Bounds from closed walks for the mass-imbalanced Hubbard model on the simple cubic lattice at n = 1

Spin-½ electrons move on an infinite three-dimensional lattice. The bond vectors, in the lattice basis, are (1,0,0), (0,1,0), (0,0,1). Each site has six bonds.

  H = Σ_bonds [−t↑ T↑_ij − t↓ T↓_ij] + Σ_sites U d_i,

with T↑_ij = c†_i↑ c_j↑ + h.c., T↓_ij = c†_i↓ c_j↓ + h.c., n_i = n_i↑ + n_i↓ and d_i = n_i↑ n_i↓. Here t↑ = 1, t↓ = 0.2 and U = 2. There is n = 1 electron per site, with any magnetization, and e is the ground-state energy per site. What do closed walks prove about e and ⟨d⟩?

Bounds are rounded outwards (lower ones down, upper ones up). Gaps come from the printed bounds, as does the percentage after “at least”, which is rounded down.

The Langer–Mattis bound. The lattice is bipartite, so averaging over particle–hole conjugation makes every ⟨n_iσ⟩ = ½. Then b_iσ = (2n_i,−σ − 1)c_iσ has {b, b†} = 1 and ⟨{c, b†}⟩ = 0, so c and b obey Pauli's principle as two orbitals would. Since d = (c†b + b†c)/4 + n_σ/2, H is quadratic in them apart from U/4 per site, and a level ε of the spin-up hopping matrix gives the block [[ε, 5/12], [5/12, 0]] for spin up and 0.2 times that for spin down, with U shared in the ratio of the hoppings. Filling the negative levels gives
  e ≥ 0.5 − avg √(0.36ε² + 0.25),
where avg is the mean over that matrix's spectrum. The Fermi sea of the mean hopping in a staggered magnetic field ±Δ has ⟨d_i⟩ = ¼ − m_i², m_i being its staggered shift of ⟨n_i↑⟩. With |U|m² ≥ 2Δm − Δ²/|U|,
  e ≤ 0.5 + Δ²/2 − avg √(0.36ε² + Δ²).

The band is ε = −2 cos k₁ − 2 cos k₂ − 2 cos k₃. Let w count the walks of j steps to each site. Then Σw², averaged over the start, is M_2j = avg ε^2j.
  From the origin, by j:
    1: 1 on (−1,0,0), (0,−1,0), (0,0,−1), (0,0,1), (0,1,0), (1,0,0). Σw² = 6.
    2: 6 on (0,0,0); 2 on (−1,−1,0), (−1,0,−1), (−1,0,1), (−1,1,0), (0,−1,−1), (0,−1,1), (0,1,−1), (0,1,1), (1,−1,0), (1,0,−1), (1,0,1), (1,1,0); 1 on (−2,0,0), (0,−2,0), (0,0,−2), (0,0,2), (0,2,0), (2,0,0). Σw² = 90.
    3: 15 on 6 sites; 6 on 8 sites; 3 on 24 sites; 1 on 6 sites. Σw² = 1860.
    4: 90 on (0,0,0); 48 on 12 sites; 28 on 6 sites; 12 on 24 sites; 6 on 12 sites; 4 on 24 sites; 1 on 6 sites. Σw² = 44730.
    5: 310 on 6 sites; 180 on 8 sites; 110 on 24 sites; 45 on 6 sites; 30 on 24 sites; 20 on 24 sites; 10 on 24 sites; 5 on 24 sites; 1 on 6 sites. Σw² = 1172556.
    6: 1860 on (0,0,0); 1200 on 12 sites; 795 on 6 sites; 480 on 24 sites; 300 on 12 sites; 210 on 24 sites; 90 on 8 sites; 66 on 6 sites; 60 on 48 sites; 30 on 24 sites; 20 on 12 sites; 15 on 24 sites; 6 on 24 sites; 1 on 6 sites. Σw² = 32496156.
So M_2 = 6, M_4 = 90, M_6 = 1860, M_8 = 44730, M_10 = 1172556 and M_12 = 32496156.

In x = ε², the square root has negative even derivatives and positive odd ones. So Gauss's quadrature overestimates its mean, and Radau's, with an extra node at x = 0, underestimates it.
  One Gauss node, at M_2: e ≥ 0.5 − √(0.36 × 6 + 0.25) ≥ −1.0525.
  One Radau node, at M_4/M_2 = 15 with weight M_2²/M_4 = 0.4, and Δ = 0.7: 0.5 + 0.245 − (0.6) × 0.7 − (0.4)√(0.36 × 15 + 0.49) gives e ≤ −0.6457.
More nodes are zeros of the orthogonal polynomials P_(j+1) = εP_j − a_j P_(j−1), with a_j = 6, 9, 85/9, 77/9, 60849/6545, ≈8.9000. Numbers marked ≈ are rounded from exact fractions, which the later steps use. An equation with ≈ has rounded coefficients, and the nodes solve the exact one. Each sum is of weight × square root, and its bound is certified from unrounded values.
  Gauss, to M_6: 9x² − 220x + 510 = 0 at 2.59330 and 21.85114; 0.82310 × 1.08793 + 0.17690 × 2.84893 ≈ 1.39945, so e ≥ −0.8995.
  Radau, to M_8, Δ = 0.61: x² − 33x + 185 = 0 at 7.15923 and 25.84077; 0.41622 × 0.61000 + 0.48633 × 1.71739 + 0.09745 × 3.11043 ≈ 1.39222, so e ≤ −0.7061.
  Gauss, to M_10: x³ − 42.297x² + 412.26x − 526.83 ≈ 0 at 1.50080, 12.33279 and 28.46343; 0.67197 × 0.88898 + 0.26938 × 2.16560 + 0.05865 × 3.23988 ≈ 1.37076, so e ≥ −0.8708.
  Radau, to M_12, Δ = 0.55: x³ − 51.197x² + 705.96x − 2173.3 ≈ 0 at 4.31506, 16.67212 and 30.20984; 0.31532 × 0.55000 + 0.47988 × 1.36232 + 0.16676 × 2.51087 + 0.03804 × 3.34336 ≈ 1.37307, so e ≤ −0.7218.
Walks of 16 steps give −0.8617 ≤ e ≤ −0.7270, and of 24 steps give −0.8569 ≤ e ≤ −0.7300, and of 32 steps give −0.8561 ≤ e ≤ −0.7306, in 0.1 s. By Radau's rule the lower formula is at most −0.8555.

Anderson's bound instead spreads one cell of H − μN over equivalent terms of an operator h on the sites 001 010 011 012 021 111, numbered from 1, and takes its lowest level over all particle numbers. Sites are named by position, so 100 is the site at (1,0,0). The best weights, at μ = 1, round to
  h = −0.6(T↓_13 + T↓_23 + T↓_34 + T↓_35 + T↓_36)/5 − 3(T↑_13 + T↑_23 + T↑_34 + T↑_35 + T↑_36)/5 + 2 d_3 − n_3.
With 0, 1, 2, … electrons the lowest levels are about 0.00, −1.93, −2.186, −2.186, −2.186, −2.186, −2.186, −2.186, −2.186, −2.186, −2.186, −1.93, 0.00. The proved minimum gives e ≥ −2.1859 + 1 = −1.1859.
Below, U varies, and the best bounds' gap is relative to |upper bound|. Where it is lower, the upper bound is from a state with the down spins frozen on one sublattice.
U | Langer–Mattis | cluster | upper bound | gap
0.5 | −1.0974 | −1.4899 | −1.0663 | 2.9%
1 | −1.0033 | −1.3793 | −0.9470 | 5.9%
2 | −0.8561 | −1.1859 | −0.7306 | 17%
4 | −0.6560 | −0.8953 | −0.4981 | 32%
8 | −0.4357 | −0.5602 | −0.3179 | 37%
The cluster is better in no row. At large U the two formulas tend to −4.32/|U| and −2.16/|U|.

At U = 2, a Hartree–Fock state in a doubled cell (local spins up to 0.31, hardly any net spin, densities that differ by up to 0.30 on equivalent sites) improves the upper bound to −0.7580, so at least 21% of the gap between the two 32-step bounds lies on the upper side. Thus −0.8561 ≤ e ≤ −0.7580. The lower bound comes from walks of 32 steps, by a separate certificate that is not shown. Since e is concave in U with slope ⟨d⟩, the chord to U = 8 gives ⟨d⟩ ≥ (−0.4357 + 0.7580)/6 ≥ 0.053, and that to U = 0.5 gives ⟨d⟩ ≤ (−0.7580 + 1.0974)/1.5 ≤ 0.227. Uncertified, the 32-step lower bound's slope is 0.127, and the best trial state has 0.158.